Electron capture from hydrogen (n = 3) into B⁴⁺ (n = 12)

An electron in ℝ³ has H = −½Δ − 5/r_A − 1/r_B in atomic units, with A and B fixed R apart. In ξ = (r_A+r_B)/R and η = (r_B−r_A)/R, the level 13oσ of BH⁵⁺ has axial angular momentum m = 0, one node in ξ and 11 nodes in η, and 14qσ has one more in η (the names are those of the united atom). How close do their energies E come for 90 ≤ R ≤ 150?

Bounds are rounded outwards (lower ones down, upper ones up). Percentages and the tables' bounds on the gap come from the printed numbers.

A's n = 12 parabolic state with n₁ = 1, n₂ = 10 has E ≈ −0.08681 − 1/R − 162/(5R²) − 987.8/R³, and B's n = 3 state with n₂ = 1 has E ≈ −1/18 − 5/R + 180/R³. To order 1/R these uncertified curves meet at 4/(1/32) = 128, and with all their terms at 116. Their combinations have 10 + 1 = 11 or 12 nodes in η.

With E = −2p²/R², 2r_Ar_B(H−E) is the sum of X = −∂(ξ²−1)∂ + p²(ξ²−1) − 6Rξ on ξ > 1 and Y = −∂(1−η²)∂ + p²(1−η²) − 4Rη on |η| < 1. Both levels use X's second eigenvalue α, with Y's twelfth or 13th β. Those never coincide, so 13oσ and 14qσ can't cross. As α + β grows with p and vanishes at a level, the level is above a trial energy exactly when α + β > 0 there. On Laguerre and Legendre series, X and Y are diagonal plus a sum of squares. Dropping the squares beyond a cut gives exact floors under α and β, and zeroing the coefficients beyond it gives ceilings.
At R = 115.73055 and p = 25.7179, 13oσ has α ≤ −579.92638 and β ≤ 579.92624, so α + β ≤ −0.00014, and 14qσ has α ≥ −579.9264 and β ≥ 579.9265, so α + β ≥ 0.0001. In Y, 661.4(1−η²) − 462.9η crests at η = −0.35 with the value 742.4, 162.5 above 13oσ's β ≈ 579.9, so the electron has to tunnel from B to A.

At 115.73055, cuts at N Laguerre and L Legendre terms give:
N | L | 13oσ | 14qσ | apart by at least | time
4 | 32 | [−0.1014, −0.0987] | [−0.0990, −0.0969] | overlap | 20 ms
4 | 35 | [−0.09948, −0.09875] | [−0.09897, −0.09856] | overlap | 20 ms
4 | 38 | [−0.09897, −0.09875] | [−0.09887, −0.09875] | overlap | 30 ms
5 | 41 | [−0.0987677, −0.0987653] | [−0.0987666, −0.0987652] | overlap | 30 ms
6 | 45 | [−0.098765490, −0.098765474] | [−0.098765395, −0.098765379] | 0.000000079 | 40 ms
7 | 45 | [−0.0987654754, −0.0987654750] | [−0.0987653806, −0.0987653802] | 0.0000000944 | 30 ms

From 90 to 150 the two trade places. The last column has each one's probability (uncertified) of being on B's side of the crest in Y's potential.
R | 13oσ | 14qσ | gap ≤ | on B
90 | [−0.1113, −0.1112] | [−0.1043, −0.1042] | 0.0071 | >0.99, <0.01
115.7295 | [−0.09876583, −0.09876582] | [−0.09876558, −0.09876557] | 2.6×10⁻⁷ | 0.96, 0.04
115.7302 | [−0.09876558, −0.09876557] | [−0.09876546, −0.09876545] | 1.3×10⁻⁷ | 0.82, 0.18
115.73055 | [−0.09876547509, −0.09876547508] | [−0.09876538028, −0.09876538027] | 9.49×10⁻⁸ | 0.48, 0.52
115.7309 | [−0.09876541, −0.09876540] | [−0.09876528, −0.09876527] | 1.4×10⁻⁷ | 0.17, 0.83
115.7315 | [−0.09876531, −0.09876530] | [−0.09876507, −0.09876506] | 2.5×10⁻⁷ | 0.04, 0.96
150 | [−0.0953, −0.0952] | [−0.0889, −0.0888] | 0.0065 | <0.01, >0.99

A table says nothing between its rows, but the product RE falls as R grows, by the virial theorem. So on a stretch [x, y] the gap is at least (y × 14qσ's floor at y − x × 13oσ's ceiling at x)/y. For instance,
on [141, 150], (141×0.0959 − 150×0.0889)/150 ≥ 0.00124;
on [134.4, 141], (134.4×0.0965 − 141×0.0911)/141 ≥ 0.000882;
on [129.5, 134.4], (129.5×0.097 − 134.4×0.0928)/134.4 ≥ 0.000663;
on [115.730602, 115.730664], (115.730602×0.098765462 − 115.730664×0.098765349)/115.730664 ≥ 6.00×10⁻⁸;
on [115.730542, 115.730602], (115.730542×0.098765477 − 115.730602×0.098765367)/115.730602 ≥ 5.87×10⁻⁸;
on [115.730483, 115.730542], (115.730483×0.098765492 − 115.730542×0.098765383)/115.730542 ≥ 5.86×10⁻⁸;
on [92.3, 98.6], (92.3×0.1098 − 98.6×0.1019)/98.6 ≥ 0.000884;
on [90, 92.3], (90×0.1112 − 92.3×0.1036)/92.3 ≥ 0.00482.
87 stretches prove a gap of at least 5.00×10⁻⁸, 120 stretches (3.3 s) prove 8.70×10⁻⁸, and 178 stretches (5.1 s) prove 9.30×10⁻⁸. So the least gap is in [9.30×10⁻⁸, 9.49×10⁻⁸], which fixes it to 2.0%; its top end is 0.00017% of hydrogen's n = 3 binding energy.

The slopes of the two series differ by 4/R² − 64.8/R³ − 3504/R⁴ = 0.000236 at R = 116. With that, Landau–Zener theory (no bound) gives even odds of capture in one passage at the radial speed π(9.49×10⁻⁸)²/(2 ln 2 × 0.000236) = 8.6×10⁻¹¹.